Which orbitals give the best lower bound from a few operators: 4 electrons in 4 orbitals of the molecule C=C1OB1F with its B–F bond stretched to 3.05 Å

The molecule C₂H₂BFO (SMILES C=C1OB1F, with its heavy atoms numbered from the left), with its B–F bond stretched from 1.30 to 3.05 Å. We keep 4 electrons in 4 localized RHF/6-31G orbitals, and freeze the other 32. Filled in the mean field: 1 = σ(B–F), 2 = p(O). Empty: 3 = p(B), 4 = σ*(B–F).

Let a_p and b_p remove an up and a down electron from orbital p, and E_pq = a_p†a_q + b_p†b_q. Then H = Σ h_pq E_pq + ½ Σ (pq|rs) (E_pq E_rs − δ_qr E_ps) is defined by these rounded integrals, with h_pq = h_qp and (pq|rs) = (qp|rs) = (rs|pq). Any others are set to zero. That can drop small repulsion integrals. With that and the rounding, this H is only a model of the active space. Energies are in millihartree.
h11 = −1322, h22 = −1637, h33 = −1055, h44 = −1093, h14 = 48, h23 = 87
(11|11) = 612, (11|22) = 164, (11|33) = 223, (11|44) = 369, (22|22) = 672, (22|33) = 386, (22|44) = 295, (33|33) = 470, (33|44) = 393, (44|44) = 467
(13|13) = 9, (14|14) = 141, (23|23) = 71, (24|24) = 4, (34|34) = 24
(11|14) = −163, (11|23) = 20, (22|14) = 58, (22|23) = −124, (33|14) = 92, (33|23) = 31, (44|14) = 48, (44|23) = 35
(12|13) = 2, (12|34) = 3, (13|24) = 3, (13|34) = 13, (14|23) = 12, (24|34) = 5

E₀ is the lowest energy of this finite-basis H for 4 electrons with total spin 0. ⟨H⟩ is linear in the moments γ_pq = ⟨E_pq⟩ and Γ(pq|rs) = ⟨E_pq E_rs⟩ − δ_qr γ_ps, the spin-free one- and two-electron reduced density matrices (RDMs). As H is real, we can take the state to be real, with γ_pq = γ_qp and Γ(pq|rs) = Γ(rs|pq) = Γ(qp|sr). Minimizing ⟨H⟩ over all values of the moments that meet a chosen set of necessary conditions is a semidefinite program, and gives a lower bound (the variational 2-RDM method, or bootstrap).

Our operators are the excitations E_pq, the triplet excitations M_pq = √6 b_p†a_q, the singlet pairs S_pq = b_q a_p + b_p a_q, the triplet pairs T_pq = √6 a_q a_p, the hole pairs S† and T†, and c_p = √2 a_p and c†. The square roots only clear fractions. Averaging a state over all directions of its spin leaves γ and Γ unchanged, so we always do so, for trial states too. Then γ and Γ determine the averages of our operators' products. Normal ordering gives
⟨E_pq†E_rs⟩ = δ_pr γ_qs + Γ(qp|rs)
⟨M_pq†M_rs⟩ = 3δ_pr γ_qs − Γ(qp|rs) − 2Γ(qs|rp)
⟨S_pq†S_rs⟩ = Γ(pr|qs) + Γ(ps|qr)
For holes, add 2δ_pq w_rs + 2δ_rs w_pq − δ_ps w_rq − δ_rq w_ps to each Γ(pq|rs), where w = δ − γ.

The N-representability conditions that we impose are:
- Sum rules, two for the number of electrons and one for the total spin: Σ γ_pp = 4, Σ_r Γ(pq|rr) = 3γ_pq and Σ_r Γ(pr|rq) = 0.
- Box bounds: 0 ≤ γ_pp ≤ 2, 0 ≤ Γ(pp|qq) ≤ 4, and any other γ is within ±1 and Γ within ±2.
- ⟨A†A⟩ ≥ 0 for each single operator A above.
- The square O†O has ⟨O†O⟩ ≥ 0 for every real combination O of the operators in a chosen basis, so that their moment matrix ⟨A†B⟩ is positive semidefinite. It has a block for each type of operator, and the constant 1 counts as type E. Complete blocks give the P (S, T), Q (S†, T†) and G (E, M) conditions.

This H is small enough to diagonalize, so we do that first. To make a trial state, we take the main kets of the exact lowest state, and optimize and round their amplitudes. This trial state, which we don't normalize, gives an upper bound. In its kets, pq creates the singlet pair a_p†b_q† + a_q†b_p†, and pp creates a_p†b_p†.
ψ = 100|11 22⟩ − 22|22 44⟩ + 11|14 22⟩ − 6|11 33⟩ + |11 23⟩ − |14 23⟩ + |33 44⟩
Its energy is U ≈ −4013.076, and its correlation energy, counted from its first ket, is 35. The orbitals hold 1.89, 1.99, 0.01 and 0.11 electrons. By the gap we mean U minus the lower bound, and by a gain or loss a rise or fall of the lower bound. We also solve with complete blocks beforehand, and use that bound and E₀ to judge our progress and decide when to stop.

We start with these operators in the basis:
Complete blocks: S, T
The bound is then −4330.

A complete block is the same condition in any orbitals, but a few operators are not, and nor are the box bounds. We add up to 11 operators in these orbitals, and then start again in atom-centred orbitals that span the same space. To set that budget, we made a first run in each set of orbitals, not shown here. Each could go past 11 operators while its gap was still large, but had to stop once it had 23 or more. They added 11 and 11 respectively. We took the smallest number, but at least 11. At each step we look for single operators or small groups that would rule out the current minimizer, and shortlist them, mainly by cheap estimates that use ψ. We try each candidate by solving again, and keep the one that raises the bound most per operator. Those that we show or work through are picked afterwards: the winner, and a sample that favours large gains and violations. Choices are made before rounding, and ties or very near ties are broken arbitrarily. Gains, losses and computed bounds follow from the rounded gaps, so a very small gain or loss shows as zero. Moments, matrix entries, weights and other diagnostics are each rounded from unrounded values, so they can disagree in the last digits, or show as zero when small. Numbers are computed in floating point unless they are called proved. Proved bounds are rounded outwards, and the windows between them come from the printed numbers, as do percentages. By the minimizer we mean the optimal moments, taken near their analytic centre if they aren't unique.

The dual solution is a certificate: it writes ⟨H⟩ as the bound plus nonnegative terms, such as weighted squares. A term's slack is its value in ψ, so the slacks add up to the gap and show where the bound, or ψ, falls short. In a tight certificate, an operator's square can therefore have a large weight only if the operator nearly annihilates ψ. A certificate's split into squares isn't unique, so squares that we quote in different places can come from different splits. If a square averages to −v at the minimizer, forcing it up to zero should raise the bound by about kv²/2, where k is its stiffness. A new operator often gains more than that, since it allows other squares too. One extra solve gives the stiffness of every square: 1/k = gᵀ(∇²Φ)⁻¹g, where g is the gradient of that average with respect to the independent moments, and Φ = −μ Σ log det is the interior-point solver's barrier, summed over the blocks and scalar inequalities, at the central path's point with μ = gap/200.

Step 1. The gap is 317. We try 23 candidates, and show 9.
Terms with most slack, taking at most one from each block: the square of S12 + 0.95 S24 + 0.51 S13 + 0.15 S34 with weight 83 has 191.
The off-diagonal moments that lower the minimizer's energy most, relative to ψ, are Γ(14|22) = −1.05 (0.32 in ψ; coefficient 116 in ⟨H⟩, counting every term with this moment), Γ(14|33) = −0.78 (0.00 in ψ; coefficient 184 in ⟨H⟩) and γ23 = −0.56 (0.01 in ψ; coefficient 174 in ⟨H⟩).
add | lowest eigenvector of the enlarged matrix | eigenvalue −v | eigenvector's square in ψ | k | kv²/2 | gain
E11, E22 | 0.7 E11 − 0.7 E22 | −0.28 | 0.11 | 350 | 14 | 11
E11, E22, E33 | 0.7 E11 − 0.6 E22 − 0.4 E33 | −0.58 | 0.11 | 180 | 30 | 17
E11, E22, E41 | 0.7 E22 − 0.6 E11 + 0.4 E41 | −0.67 | 0.48 | 330 | 74 | 73
M12, M21 | 0.7 M21 + 0.7 M12 | −2.1 | 0.17 | 1.6 | 4 | 2
M12, M21, M34 | 0.7 M21 + 0.6 M12 + 0.4 M34 | −2.8 | 0.16 | 2.3 | 9 | 26
M12, M21, M43 | 0.7 M12 + 0.6 M21 + 0.4 M43 | −2.8 | 0.16 | 2.2 | 9 | 17
M13, M43 | 0.8 M13 − 0.7 M43 | −1.3 | 0.01 | 44 | 37 | 33
M21, M34 | 0.8 M21 + 0.6 M34 | −1.5 | 0.13 | 30 | 34 | 23
S11†, S14† | 0.7 S11† − 0.7 S14† | −1.5 | 0.03 | 270 | 304 | 168
We keep S11† and S14†.

Step 2. The gap is 148.5. We try 22 candidates, and show 7.
Terms with most slack: the square of S13 + 0.79 S12 + 0.39 S24 + 0.25 S34 with weight 58 has 76.
add | eigenvector | −v | in ψ | k | kv²/2 | gain
E23, E32 | 0.9 E23 + 0.3 E32 | −0.17 | 0.16 | 490 | 7.1 | 10.2
M12, M21 | 0.8 M21 + 0.6 M12 | −3.4 | 0.15 | 0.56 | 3.2 | 2.4
M13, M21 | 0.8 M21 + 0.6 M13 | −1.3 | 0.01 | 3.4 | 2.9 | 2.3
M22, M23 | 0.7 M22 + 0.7 M23 | −2.1 | 0.01 | 89 | 196 | 99.0
M23, M32 | 0.9 M23 − 0.3 M32 | −0.52 | 0.47 | 96 | 13 | 15.4
S22† | 0.7 S22† − 0.7 S11† + 0.05 S14† | −2.5 | 0.08 | 1.2 | 3.8 | 2.4
S44† | 0.7 S11† − 0.7 S14† + 0.2 S44† | −0.10 | 0.023 | 1200 | 6.0 | 11.3
We keep M22 and M23. Since M23 puts an electron into the nearly full p(O), it nearly annihilates ψ, and its square averages to only 0.021 there. The new certificate has M23 in the square of M23 + 0.99 M22, with weight 45.

Step 3. The gap is 49.5. We try 21 candidates, and show 10.
(a) The minimizer has Γ(12|12) = 1.59 (0.00 in ψ; coefficient 0 in ⟨H⟩). For A = M12 and B = M21,
⟨A†A⟩ = 3γ22 − 2Γ(11|22) − Γ(12|21) = 0
⟨A†B⟩ = −3Γ(12|12) = −4.77, ⟨B†B⟩ = 3γ11 − 2Γ(11|22) − Γ(12|21) = 0
So O = A + B has ⟨O†O⟩ = −10, against 0.4 in ψ.
Adding M12 and M21 would give the enlarged matrix the lowest eigenvalue −4.8, whose eigenvector's square has stiffness 0.76, which suggests a gain of 8.8. They gain 2.5, though neither helps alone.
(b) The minimizer has Γ(11|11) = 1.59 (1.86 in ψ), Γ(14|14) = −0.57 (−0.41 in ψ; coefficient 141 in ⟨H⟩), γ11 = 1.79, γ44 = 0.21 and Γ(44|44) = 0.20. For O = S11† + 0.3 S44†,
⟨O†O⟩ = [4 − 4γ11 + 2Γ(11|11)] + 0.09[4 − 4γ44 + 2Γ(44|44)] + 1.2Γ(14|14) = 0.02 + 0.32 − 0.68 = −0.34, against 0.024 in ψ.
Adding S44† would give eigenvalue −0.33 and stiffness 370, so we expect 20. It gains 20.9.
(c) The minimizer has Γ(14|32) = −0.37 (0.01 in ψ; coefficient 24 in ⟨H⟩), γ33 = 0.21, Γ(14|41) = 0.00 and Γ(23|32) = 0.00. For O = E14 + E23,
⟨O†O⟩ = [γ44 + Γ(14|41)] + [γ33 + Γ(23|32)] + 2Γ(14|32) = 0.21 + 0.21 − 0.74 = −0.32, against 0.17 in ψ.
Adding E14 and E23 would give eigenvalue −0.16 and stiffness 170, so we expect 2.2. They gain 1.7.
Gains from other candidates: E12 and E21 → 1.8; E13 and E31 → 1.6; E24 and E42 → 1.6; M32 → 14.3; M33 → 1.1; S22† → 2.7; S33† → 2.3.
We keep S44†, which puts a singlet pair into σ*(B–F). To see why S11† and S44† go together, note that S11†|22 44⟩ = S44†|11 22⟩. These kets have amplitudes −22 and 100 in ψ, so they cancel in S11† + 0.22 S44†. Its square averages to 0.0001 in ψ, against 0.18 for S11† alone. The new certificate has S44† in the square of S11† − 0.62 S14† + 0.15 S44†, with weight 149, and its cross terms with S44† supply 87 of the coefficient 141 of Γ(14|14) in ⟨H⟩.

Step 4. The gap is 28.64. We try 22 candidates, and show 6.
Off the diagonal, the energy is lowered most by Γ(23|23) = −0.48 (−0.12 in ψ; coefficient 71 in ⟨H⟩), Γ(22|23) = 0.12 (0.01 in ψ; coefficient −248 in ⟨H⟩), Γ(14|23) = −0.66 (−0.04 in ψ; coefficient 24 in ⟨H⟩) and Γ(11|14) = 0.230 (0.204 in ψ; coefficient −326 in ⟨H⟩).
add | eigenvector | −v | in ψ | k | kv²/2 | gain
E14, E23, E32 | 0.7 E14 + 0.7 E23 + 0.3 E32 | −0.29 | 0.25 | 100 | 4.2 | 1.88
M12, M21 | 0.7 M21 + 0.7 M12 | −5.1 | 0.18 | 3.9 | 51 | 4.21
M12, M24 | 0.8 M24 + 0.6 M12 | −0.60 | 0.14 | 51 | 9.2 | 3.77
M32 | 0.9 M23 + 0.5 M22 − 0.2 M32 | −0.15 | 0.12 | 1100 | 12 | 10.98
M33 | 0.7 M33 − 0.5 M23 − 0.4 M22 | −0.071 | 0.0040 | 510 | 1.3 | 1.71
S22† | 0.7 S22† − 0.7 S11† − 0.07 S14† | −3.4 | 0.10 | 8.8 | 51 | 4.27
We keep M32, which moves an electron from p(O) to p(B) and flips its spin. Note that M23|11 33⟩ = −M32|11 22⟩. These kets have amplitudes −6 and 100 in ψ, so they cancel in M23 − 0.06 M32. Its square averages to 0.00054 in ψ, against 0.021 for M23 alone. The new certificate has M32 in the square of M23 + 0.51 M22 − 0.13 M32, with weight 89, and its cross terms with M32 supply 67 of the coefficient 71 of Γ(23|23) in ⟨H⟩.

Step 5. The gap is 17.66. We try 22 candidates, and show 8.
Terms with most slack: the square of T34 − 0.31 T13 + 0.2 T24 − 0.14 T12 with weight 33 has 4.6; the square of S23 − 0.1 S22 + 0.08 S33 − 0.05 S44 + … with weight 84 has 4.2; the square of M23 + 0.51 M22 − 0.13 M32 with weight 89 has 2.7.
(a) The minimizer has Γ(12|13) = 0.12 (0.00 in ψ; coefficient 4 in ⟨H⟩), γ11 = 1.84, γ33 = 0.07, Γ(11|22) = 3.66, Γ(11|33) = 0.05, Γ(12|21) = −1.81 and Γ(13|31) = 0.01. For O = M21 + 0.9 M13,
⟨O†O⟩ = [3γ11 − 2Γ(11|22) − Γ(12|21)] + 0.81[3γ33 − 2Γ(11|33) − Γ(13|31)] − 5.4Γ(12|13) = 0.01 + 0.08 − 0.65 = −0.56, against 0.022 in ψ.
Adding M13 and M21 would give eigenvalue −0.31 and stiffness 51, so we expect 2.5. They gain 1.81, though neither helps alone.
(b) The minimizer has Γ(12|12) = 1.81 (0.00 in ψ; coefficient 0 in ⟨H⟩). For A = S11† and B = S22†,
⟨A†A⟩ = 4 − 4γ11 + 2Γ(11|11) = 0.19
⟨A†B⟩ = 2Γ(12|12) = 3.62, ⟨B†B⟩ = 4 − 4γ22 + 2Γ(22|22) = 0
So O = A − B has ⟨O†O⟩ = −7.1, against 0.19 in ψ.
Adding S22† would give eigenvalue −3.6 and stiffness 3.7, so we expect 24, except that a gain can't exceed the gap. It gains 2.72.
(c) The minimizer has Γ(12|12) = 1.81 (0.00 in ψ; coefficient 0 in ⟨H⟩) and γ22 = 1.93. For O = M12 + M21,
⟨O†O⟩ = [3γ22 − 2Γ(11|22) − Γ(12|21)] + [3γ11 − 2Γ(11|22) − Γ(12|21)] − 6Γ(12|12) = 0.28 + 0.01 − 10.86 = −10.57, against 0.4 in ψ.
Adding M12 and M21 would give eigenvalue −5.3 and stiffness 1.7, so we expect 24, except that a gain can't exceed the gap. They gain 2.70, though neither helps alone.
Gains from other candidates: E12 and E21 → 2.59; E14, E23 and E41 → 3.35; E23 and E41 → 2.34; M12 and M24 → 2.16; S23† → 1.86.
We keep S22†, which puts a singlet pair into p(O). Since S22† puts an electron into the nearly full p(O), it nearly annihilates ψ, and its square averages to only 0.014 there.

Step 6. The gap is 14.94. We try 22 candidates, and show 8.
Slack in each block or other part of the certificate, leaving out any that rounds to zero: single operators 0.3, M 2.0, S 6.1, S† 1.5, T 5.0.
(a) The minimizer has Γ(14|23) = −0.60 (−0.04 in ψ; coefficient 24 in ⟨H⟩), γ11 = 1.85, γ44 = 0.151, Γ(11|33) = 0.05, Γ(13|24) = 0.36, Γ(13|31) = 0.00, Γ(22|44) = 0.238 and Γ(24|42) = −0.049. For O = M24 − 0.2 M31,
⟨O†O⟩ = [3γ44 − 2Γ(22|44) − Γ(24|42)] + 0.04[3γ11 − 2Γ(11|33) − Γ(13|31)] + 0.4[Γ(13|24) + 2Γ(14|23)] = 0.026 + 0.218 − 0.336 = −0.092, against 0.20 in ψ.
Adding M24 and M31 would give eigenvalue −0.10 and stiffness 470, so we expect 2.4. They gain 3.40, though neither helps alone.
(b) The minimizer has γ33 = 0.07, Γ(14|14) = −0.40, Γ(14|32) = −0.07, Γ(14|41) = 0.03 and Γ(23|32) = 0.01. For O = E23 + 0.6 E14 + 0.4 E41,
⟨O†O⟩ = [γ33 + Γ(23|32)] + 0.36[γ44 + Γ(14|41)] + 0.16[γ11 + Γ(14|41)] + 1.2Γ(14|32) + 0.8Γ(14|23) + 0.48Γ(14|14) = 0.08 + 0.07 + 0.30 − 0.08 − 0.48 − 0.19 = −0.30, against 0.15 in ψ.
Adding E14, E23 and E41 would give eigenvalue −0.20 and stiffness 230, so we expect 4.6. They gain 2.89.
(c) The minimizer has Γ(22|23) = 0.128 (0.01 in ψ; coefficient −248 in ⟨H⟩), Γ(22|22) = 1.856 (1.99 in ψ), γ22 = 1.928, γ23 = 0.074 and Γ(22|33) = 0.01. For O = S22† − 0.9 S23†,
⟨O†O⟩ = [4 − 4γ22 + 2Γ(22|22)] + 0.81[2 − γ22 − γ33 + Γ(22|33) + Γ(23|32)] − 1.8[2Γ(22|23) − 2γ23] = 0.000 + 0.018 − 0.194 = −0.176, against 0.011 in ψ.
Adding S23† would give eigenvalue −0.10 and stiffness 630, so we expect 3.2. It gains 6.41.
Gains from other candidates: E11, E23 and E41 → 2.25; E22, E23 and E41 → 2.64; M13 and M42 → 0.05; M14 → 0.38; S33† → 6.95.
We keep S33†, which puts a singlet pair into p(B). Note that S22†|11 33⟩ = S33†|11 22⟩. These kets have amplitudes −6 and 100 in ψ, so they cancel in S22† + 0.06 S33†. Its square averages to 0.00036 in ψ, against 0.014 for S22† alone. The new certificate has S33† in the square of S22† + 0.12 S11† + 0.09 S33† − 0.08 S14† + …, with weight 137, and its cross terms with S33† supply 51 of the coefficient 71 of Γ(23|23) in ⟨H⟩.

In tables, O combines the new operators, and perhaps some already in the basis, so that its square has a negative average at the minimizer.

Steps 7 and 8, showing only what we keep:
step | gap | add | O | ⟨O†O⟩ | in ψ | gain
7 | 7.99 | E23, E41 | E23 + 0.2 E41 | −0.073 | 0.069 | 2.44
8 | 5.55 | E32 | E23 + 0.1 E32 + 0.1 E41 | −0.015 | 0.017 | 1.18

With 11 operators added, the bound is −4017.45 and the gap is 4.37.

The sum-of-squares certificate for the conditions that we chose, rounded to rational numbers and verified in exact arithmetic, proves E₀ ≥ −4017.45. These are some of its main squares:
weight | operator | slack
157 | S11† − 0.63 S14† + 0.15 S44† + … | 0.10
110 | S14 − 0.1 S11 + 0.07 S33 + 0.06 S44 + … | 0.12
53 | S44 + 0.23 S11 + 0.09 S33 + … | 0.02
Note that S14|14 22⟩ = S11|11 22⟩. These kets have amplitudes 11 and 100 in ψ, so they cancel in S14 − 0.11 S11. Its square averages to 0.0011 in ψ, against 0.046 for S14 alone.

With the trial state, we have proved −4017.45 ≤ E₀ ≤ −4013.07, a window of 4.38, or 13% of ψ's correlation energy. Our earlier diagonalization gave E₀ ≈ −4013.29, so the lower bound is off by 4.16 and the upper by 0.22.

Now take atom-centred orbitals. In terms of the first set of orbitals χ, they are:
1 = sp(B→F) ≈ 0.46χ1 + 0.89χ4
2 = p(F→B) ≈ 0.89χ1 − 0.46χ4
3 = pz(O) ≈ 0.94χ2 − 0.33χ3
4 = pz(B) ≈ 0.33χ2 + 0.94χ3
The integrals are rounded afresh, so E₀ may change a little:
h11 = −1102, h22 = −1313, h33 = −1627, h44 = −1065, h12 = −65, h34 = −114
(11|11) = 540, (11|22) = 232, (11|33) = 302, (11|44) = 445, (22|22) = 813, (22|33) = 140, (22|44) = 188, (33|33) = 775, (33|44) = 319, (44|44) = 502
(12|12) = 4, (13|13) = 3, (14|14) = 33, (24|24) = 2, (34|34) = 4
(11|12) = −11, (11|34) = −4, (22|12) = 2, (22|34) = −2, (33|12) = −19, (33|34) = −11, (44|12) = −15, (44|34) = 2
(13|14) = −3, (14|24) = 2

As before, we first diagonalize H, solve with complete blocks, and make a trial state:
ψ = 500|22 33⟩ + 436|12 33⟩ + 207|22 34⟩ + 164|12 34⟩ + 99|11 33⟩ + 39|22 44⟩ + 34|11 34⟩ + 28|12 44⟩ + 7|14 23⟩ + 5|11 44⟩
Its energy is U ≈ −4013.744. The orbitals hold 0.61, 1.39, 1.76 and 0.24 electrons.

With the same starting basis, the bound is −4063.5.

Step 1. The gap is 49.8. We try 22 candidates, and show 9.
Slack by part: single operators 16, S 29, T 5.
Off the diagonal, the energy is lowered most by γ34 = 0.74 (0.63 in ψ; coefficient −228 in ⟨H⟩), γ12 = 0.94 (0.81 in ψ; coefficient −130 in ⟨H⟩), Γ(12|33) = 1.67 (1.44 in ψ; coefficient −38 in ⟨H⟩) and Γ(12|44) = 0.35 (0.19 in ψ; coefficient −30 in ⟨H⟩).
add | eigenvector | −v | in ψ | k | kv²/2 | gain
M13, M23 | 0.8 M23 + 0.6 M13 | −0.46 | 0.33 | 58 | 6.1 | 7.8
M13, M23, M31 | 0.7 M31 − 0.6 M23 − 0.4 M13 | −3.1 | 0.24 | 2.0 | 10 | 8.7
M13, M23, M32 | 0.7 M32 − 0.5 M23 − 0.5 M13 | −3.4 | 0.47 | 1.5 | 8.7 | 8.7
M14, M32, M42 | 0.8 M32 − 0.5 M14 + 0.4 M42 | −1.3 | 0.20 | 24 | 20 | 20.8
M24, M31 | 0.7 M24 − 0.7 M31 | −0.85 | 0.19 | 18 | 6.5 | 2.4
M24, M32, M42 | 0.7 M32 − 0.6 M24 + 0.4 M42 | −1.3 | 0.13 | 25 | 21 | 20.8
S11†, S22† | 0.9 S22† − 0.4 S11† | −0.21 | 0.059 | 930 | 21 | 18.1
S12†, S22† | 0.9 S22† + 0.5 S12† | −0.53 | 0.10 | 140 | 20 | 36.8
S12†, S22†, S33† | 0.7 S33† + 0.6 S22† + 0.5 S12† | −2.4 | 0.15 | 3.6 | 10 | 37.8
We keep S12† and S22†. Note that S22†|11 33⟩ = −S12†|12 33⟩. These kets have amplitudes 99 and 436 in ψ, so they cancel in S22† + 0.23 S12†. Its square averages to 0.00010 in ψ, against 0.058 for S22† alone. The new certificate has S12† in the square of S22† + 0.22 S12†, with weight 173.

Step 2. The gap is 12.99. We try 22 candidates, and show 10.
(a) The minimizer has Γ(14|23) = −0.42 (0.00 in ψ; coefficient 0 in ⟨H⟩), Γ(13|24) = −0.42 (0.00 in ψ; coefficient 0 in ⟨H⟩), γ11 = 0.64, γ44 = 0.29, Γ(11|33) = 1.18, Γ(13|31) = −0.58, Γ(22|44) = 0.47 and Γ(24|42) = −0.25. For O = M24 − M31,
⟨O†O⟩ = [3γ44 − 2Γ(22|44) − Γ(24|42)] + [3γ11 − 2Γ(11|33) − Γ(13|31)] + 2[Γ(13|24) + 2Γ(14|23)] = 0.18 + 0.14 − 2.52 = −2.20, against 0.38 in ψ.
Adding M24 and M31 would give eigenvalue −1.1 and stiffness 7.0, so we expect 4.2. They gain 0.87.
(b) The minimizer has γ11 = 0.635 (0.610 in ψ), Γ(11|12) = 0.103 (0.130 in ψ; coefficient −22 in ⟨H⟩), γ12 = 0.827 (0.814 in ψ; coefficient −130 in ⟨H⟩), γ22 = 1.36, Γ(11|11) = 0.017, Γ(11|22) = 0.62 and Γ(12|21) = 0.62. For O = S12† + 0.9 S11†,
⟨O†O⟩ = [2 − γ11 − γ22 + Γ(11|22) + Γ(12|21)] + 0.81[4 − 4γ11 + 2Γ(11|11)] + 1.8[2Γ(11|12) − 2γ12] = 1.245 + 1.210 − 2.606 = −0.151, against 0.008 in ψ.
Adding S11† would give eigenvalue −0.11 and stiffness 230, so we expect 1.4. It gains 1.75.
Gains from other candidates: E24 and E31 → 0.89; E24, E31 and E32 → 1.83; M11 and M12 → 2.93; M13, M23 and M32 → 0.91; M23 and M32 → 0.60; M24 and M32 → 0.72; S33† → 0.98; S34† → 0.98.
We keep S11†, which puts a singlet pair into sp(B→F). The operator S11† + 1.6 S12† puts an electron into the bonding combination of sp(B→F) and p(F→B), φ1 + 1.6φ2 (where φ_p is orbital p), which already holds 1.90 electrons. So its square averages to only 0.21 in ψ, against 1.6 for S11† alone. The new certificate has S11† in the square of S22† + 0.61 S12† + 0.32 S11†, with weight 31, and its cross terms with S11† supply −25 of the coefficient −130 of γ12 in ⟨H⟩.

Step 3. The gap is 11.24. We try 22 candidates, and show 10.
Terms with most slack: the square of T24 − 0.48 T23 − 0.05 T14 + … with weight 49 has 3.4; the square of S34 − 0.59 S33 − 0.41 S11 − 0.09 S22 + … with weight 11 has 2.0; the square of S33† with weight 101 has 1.5.
add | eigenvector | −v | in ψ | k | kv²/2 | gain
E13, E32, E41 | 0.8 E32 + 0.5 E13 + 0.3 E41 | −0.44 | 0.31 | 50 | 4.8 | 1.23
E24, E31 | 0.7 E24 + 0.7 E31 | −0.39 | 0.075 | 130 | 10 | 1.45
E24, E32 | 0.8 E24 + 0.6 E32 | −0.37 | 0.11 | 120 | 8.2 | 1.31
M13, M23, M32 | 0.7 M32 − 0.6 M23 − 0.4 M13 | −3.8 | 0.40 | 1.7 | 12 | 1.43
M13, M24, M31 | 0.7 M31 − 0.7 M24 − 0.2 M13 | −1.2 | 0.12 | 15 | 11 | 1.44
M23, M32 | 0.8 M32 − 0.7 M23 | −2.0 | 1.0 | 2.7 | 5.4 | 0.99
M24, M31 | 0.7 M31 − 0.7 M24 | −1.1 | 0.19 | 17 | 10 | 1.36
S33† | 0.7 S33† + 0.5 S22† + 0.4 S12† + 0.2 S11† | −2.8 | 0.02 | 3.9 | 15 | 1.61
S34† | 0.6 S34† + 0.6 S22† + 0.4 S12† + 0.2 S11† | −1.0 | 0.18 | 18 | 9.0 | 1.58
S44† | 0.8 S22† + 0.5 S12† + 0.3 S11† + 0.2 S44† | −0.073 | 0.075 | 430 | 1.1 | 1.76
We keep S44†, which puts a singlet pair into pz(B).

Step 4. The gap is 9.48. We try 22 candidates, and show 9.
Slack by part: single operators 2.3, S 2.9, S† 0.1, T 4.2.
(a) The minimizer has Γ(33|44) = 0.30 (0.23 in ψ) and γ34 = 0.69 (0.63 in ψ; coefficient −228 in ⟨H⟩). For A = M34 and B = M33,
⟨A†A⟩ = 3γ44 − 2Γ(33|44) − Γ(34|43) = 0
⟨A†B⟩ = 3γ34 − 3Γ(33|34) = 0.142, ⟨B†B⟩ = 3γ33 − 3Γ(33|33) = 0.89
So O = A − 0.2B has ⟨O†O⟩ = −0.021, against 0.0007 in ψ.
Adding M33 and M34 would give eigenvalue −0.022 and stiffness 6600, so we expect 1.6. They gain 0.99.
(b) The minimizer has Γ(12|21) = 0.592 (0.581 in ψ; coefficient 4 in ⟨H⟩), Γ(11|22) = 0.592 (0.581 in ψ), γ11 = 0.610, γ22 = 1.390, Γ(11|11) = 0.030 and Γ(22|22) = 0.809. For O = M11 + M22,
⟨O†O⟩ = [3γ11 − 3Γ(11|11)] + [3γ22 − 3Γ(22|22)] − 2[Γ(11|22) + 2Γ(12|21)] = 1.740 + 1.743 − 3.552 = −0.069, against 0.0014 in ψ.
Adding M11 and M22 would give eigenvalue −0.036 and stiffness 870, so we expect 0.56. They gain 0.73.
(c) The minimizer has Γ(23|23) = −0.13 (0.00 in ψ; coefficient 0 in ⟨H⟩), Γ(33|33) = 1.41 (1.53 in ψ) and γ33 = 1.70. For O = S33† + 0.9 S22†,
⟨O†O⟩ = [4 − 4γ33 + 2Γ(33|33)] + 0.81[4 − 4γ22 + 2Γ(22|22)] + 3.6Γ(23|23) = 0.02 + 0.05 − 0.47 = −0.40, against 0.062 in ψ.
Adding S33† would give eigenvalue −0.38 and stiffness 0.43, so we expect 0.03. It gains 2.04.
Gains from other candidates: E11, E21 and E33 → 0.96; E11, E33 and E34 → 4.00; M11 and M21 → 0.85; M12 and M22 → 0.44; M33 and M44 → 0.73; S34† → 0.05.
We keep S33†, which puts a singlet pair into pz(O).

Step 5. The gap is 7.44. We try 22 candidates, and show 8.
add | eigenvector | −v | in ψ | k | kv²/2 | gain
E11, E33, E34 | 0.8 E34 − 0.5 E33 + 0.5 E11 | −0.082 | 0.049 | 630 | 2.1 | 3.87
E22, E34, E44 | 0.7 E34 + 0.5 E44 − 0.5 E22 | −0.084 | 0.047 | 620 | 2.2 | 2.05
M11, M21 | M21 + 0.2 M11 | −0.011 | 0.0004 | 3700 | 0.22 | 0.27
M12, M21 | M21 + 0.2 M12 | −0.011 | 0.0009 | 3500 | 0.21 | 0.25
M33, M34 | M34 − 0.1 M33 | −0.010 | 0.0039 | 14000 | 0.70 | 0.39
M34, M44 | M34 + 0.1 M44 | −0.012 | 0.0031 | 4300 | 0.31 | 0.30
M43, M44 | 0.9 M44 − 0.4 M43 | −0.0032 | 0.014 | 1800 | 0.01 | 0.01
S34† | 0.7 S34† + 0.5 S22† + 0.3 S44† + 0.3 S12† + … | −0.013 | 0.0049 | 57 | <0.01 | 0.09
We keep E11, E33 and E34. The operator E33 − 2.8 E34 takes an electron from the antibonding combination of pz(O) and pz(B), φ3 − 2.8φ4, which holds only 0.008 electrons. So its square averages to only 0.089 in ψ, against 3.3 for E33 alone. The new certificate has E33 in the square of E34 − 0.47 E33 + 0.22 E11, with weight 94, and its cross terms with E33 supply −88 of the coefficient −228 of γ34 in ⟨H⟩.

Step 6. The gap is 3.57. We try 22 candidates, and show 13.
(a) The minimizer has Γ(33|44) = 0.264 (0.229 in ψ) and Γ(34|43) = 0.259 (0.229 in ψ; coefficient 4 in ⟨H⟩). For A = M34 and B = M33,
⟨A†A⟩ = 3γ44 − 2Γ(33|44) − Γ(34|43) = 0
⟨A†B⟩ = 3γ34 − 3Γ(33|34) = 0.103, ⟨B†B⟩ = 3γ33 − 3Γ(33|33) = 0.77
So O = A − 0.1B has ⟨O†O⟩ = −0.013, against 0.0048 in ψ.
Adding M33 and M34 would give eigenvalue −0.013 and stiffness 7700, so we expect 0.65. They gain 0.57.
(b) The minimizer has γ11 = 0.604 (0.610 in ψ). For A = M21 and B = M11,
⟨A†A⟩ = 3γ11 − 2Γ(11|22) − Γ(12|21) = 0.075
⟨A†B⟩ = −3Γ(11|12) = −0.388, ⟨B†B⟩ = 3γ11 − 3Γ(11|11) = 1.73
So O = A + 0.2B has ⟨O†O⟩ = −0.011, against 0.0014 in ψ.
Adding M11 and M21 would give eigenvalue −0.012 and stiffness 3900, so we expect 0.28. They gain 0.27.
(c) The minimizer has Γ(33|34) = 0.622 (0.592 in ψ; coefficient −22 in ⟨H⟩) and γ34 = 0.657 (0.633 in ψ; coefficient −228 in ⟨H⟩). For A = E34, B = E33, C = E44 and D = E11,
⟨A†A⟩ = γ44 + Γ(34|43) = 0.521
⟨A†B⟩ = γ34 + Γ(33|34) = 1.279, ⟨B†B⟩ = γ33 + Γ(33|33) = 3.223
⟨A†C⟩ = Γ(34|44) = 0.032, ⟨B†C⟩ = Γ(33|44) = 0.264, ⟨C†C⟩ = γ44 + Γ(44|44) = 0.27
⟨A†D⟩ = Γ(11|34) = 0.368, ⟨B†D⟩ = Γ(11|33) = 1.079, ⟨C†D⟩ = Γ(11|44) = 0.13, ⟨D†D⟩ = γ11 + Γ(11|11) = 0.63
So O = A − 0.5B + 0.3C + 0.2D has ⟨O†O⟩ = −0.016, against 0.017 in ψ.
Adding E44 would give eigenvalue −0.013 and stiffness 10000, so we expect 0.85. It gains 1.24.
Gains from other candidates: the constant → 1.04; E21 → 0.29; E21, E22 and E44 → 1.44; M12 and M21 → 0.26; M21 and M22 → 0.28; M21 and M34 → 0.08; M33 and M43 → 0.26; M33 and M44 → 0.07; M34 and M43 → 0.28; S34† → 0.01.
We keep E44, which counts the electrons in pz(B).

Step 7. The gap is 2.334. We try 22 candidates, and show 10.
Terms with most slack: the square of S14 + 0.98 S24 − 0.38 S23 − 0.31 S13 with weight 41 has 0.6; the square of M34 with weight 25 has 0.6; the square of E34 − 0.46 E33 + 0.19 E44 + 0.18 E11 with weight 105 has 0.5.
(a) The minimizer has Γ(14|32) = −0.231 (−0.27 in ψ; coefficient 0 in ⟨H⟩), Γ(33|44) = 0.252 (0.229 in ψ), γ11 = 0.607, γ44 = 0.252, Γ(11|22) = 0.586, Γ(12|21) = 0.59, Γ(12|34) = 0.517 and Γ(34|43) = 0.252. For O = M34 + 0.6 M21,
⟨O†O⟩ = [3γ44 − 2Γ(33|44) − Γ(34|43)] + 0.36[3γ11 − 2Γ(11|22) − Γ(12|21)] − 1.2[Γ(12|34) + 2Γ(14|32)] = 0.000 + 0.021 − 0.066 = −0.045, against 0.046 in ψ.
Adding M21 and M34 would give eigenvalue −0.033 and stiffness 120, so we expect 0.065. They gain 0.073.
(b) The minimizer has Γ(12|33) = 1.48 (1.44 in ψ; coefficient −38 in ⟨H⟩) and Γ(12|34) = 0.517 (0.543 in ψ; coefficient 0 in ⟨H⟩). For A = E34, B = E33, C = E11 and D = E21,
⟨A†A⟩ = γ44 + Γ(34|43) = 0.504
⟨A†B⟩ = γ34 + Γ(33|34) = 1.256, ⟨B†B⟩ = γ33 + Γ(33|33) = 3.25
⟨A†C⟩ = Γ(11|34) = 0.363, ⟨B†C⟩ = Γ(11|33) = 1.084, ⟨C†C⟩ = γ11 + Γ(11|11) = 0.64
⟨A†D⟩ = Γ(12|34) = 0.517, ⟨B†D⟩ = Γ(12|33) = 1.475, ⟨C†D⟩ = Γ(11|12) = 0.131, ⟨D†D⟩ = γ11 + Γ(12|21) = 1.19
So O = A − 0.9B + 0.8C + 0.6D has ⟨O†O⟩ = −0.11, against 0.027 in ψ.
Adding E21 would give eigenvalue −0.040 and stiffness 570, so we expect 0.46. It gains 0.123.
(c) The minimizer has Γ(33|44) = 0.252 (0.229 in ψ) and Γ(34|43) = 0.252 (0.229 in ψ; coefficient 4 in ⟨H⟩). For A = M34 and B = M33,
⟨A†A⟩ = 3γ44 − 2Γ(33|44) − Γ(34|43) = 0
⟨A†B⟩ = 3γ34 − 3Γ(33|34) = 0.116, ⟨B†B⟩ = 3γ33 − 3Γ(33|33) = 0.73
So O = A − 0.2B has ⟨O†O⟩ = −0.017, against 0.0007 in ψ.
Adding M33 and M34 would give eigenvalue −0.018 and stiffness 10000, so we expect 1.6. They gain 0.759.
Gains from other candidates: E21 and E22 → 0.204; E43 → 0.180; M11 and M22 → 0.512; M21 and M22 → 0.506; M33 and M44 → 0.512; M34 and M43 → 0.463; S34† → 0.042.
We keep M33 and M34.

With 11 operators added, the bound is −4015.319 and the gap is 1.575.

The sum-of-squares certificate for the conditions that we chose, rounded to rational numbers and verified in exact arithmetic, proves E₀ ≥ −4015.320. These are some of its main squares:
weight | operator | slack
183 | S22† + 0.31 S12† + 0.07 S11† + … | 0.06
119 | E34 − 0.45 E33 + 0.2 E44 + 0.16 E11 | 0.42
54 | S12 − 0.85 S22 + … | 0.16

With the trial state, we have proved −4015.320 ≤ E₀ ≤ −4013.744, a window of 1.576. Our earlier diagonalization gave E₀ ≈ −4013.788, so the lower bound is off by 1.532 and the upper by 0.044.

Each set of orbitals has its own trial state, and complete blocks would leave them gaps of 0.485 and 0.307. So to compare them, we give how far each gap is above that:
operators added, at most | localized orbitals | atom-centred orbitals
0 | 317 | 49.5
2 | 148.0 | 12.68
4 | 49.0 | 9.17
7 | 14.45 | 7.13
9 | 7.50 | 2.027
11 | 3.88 | 1.268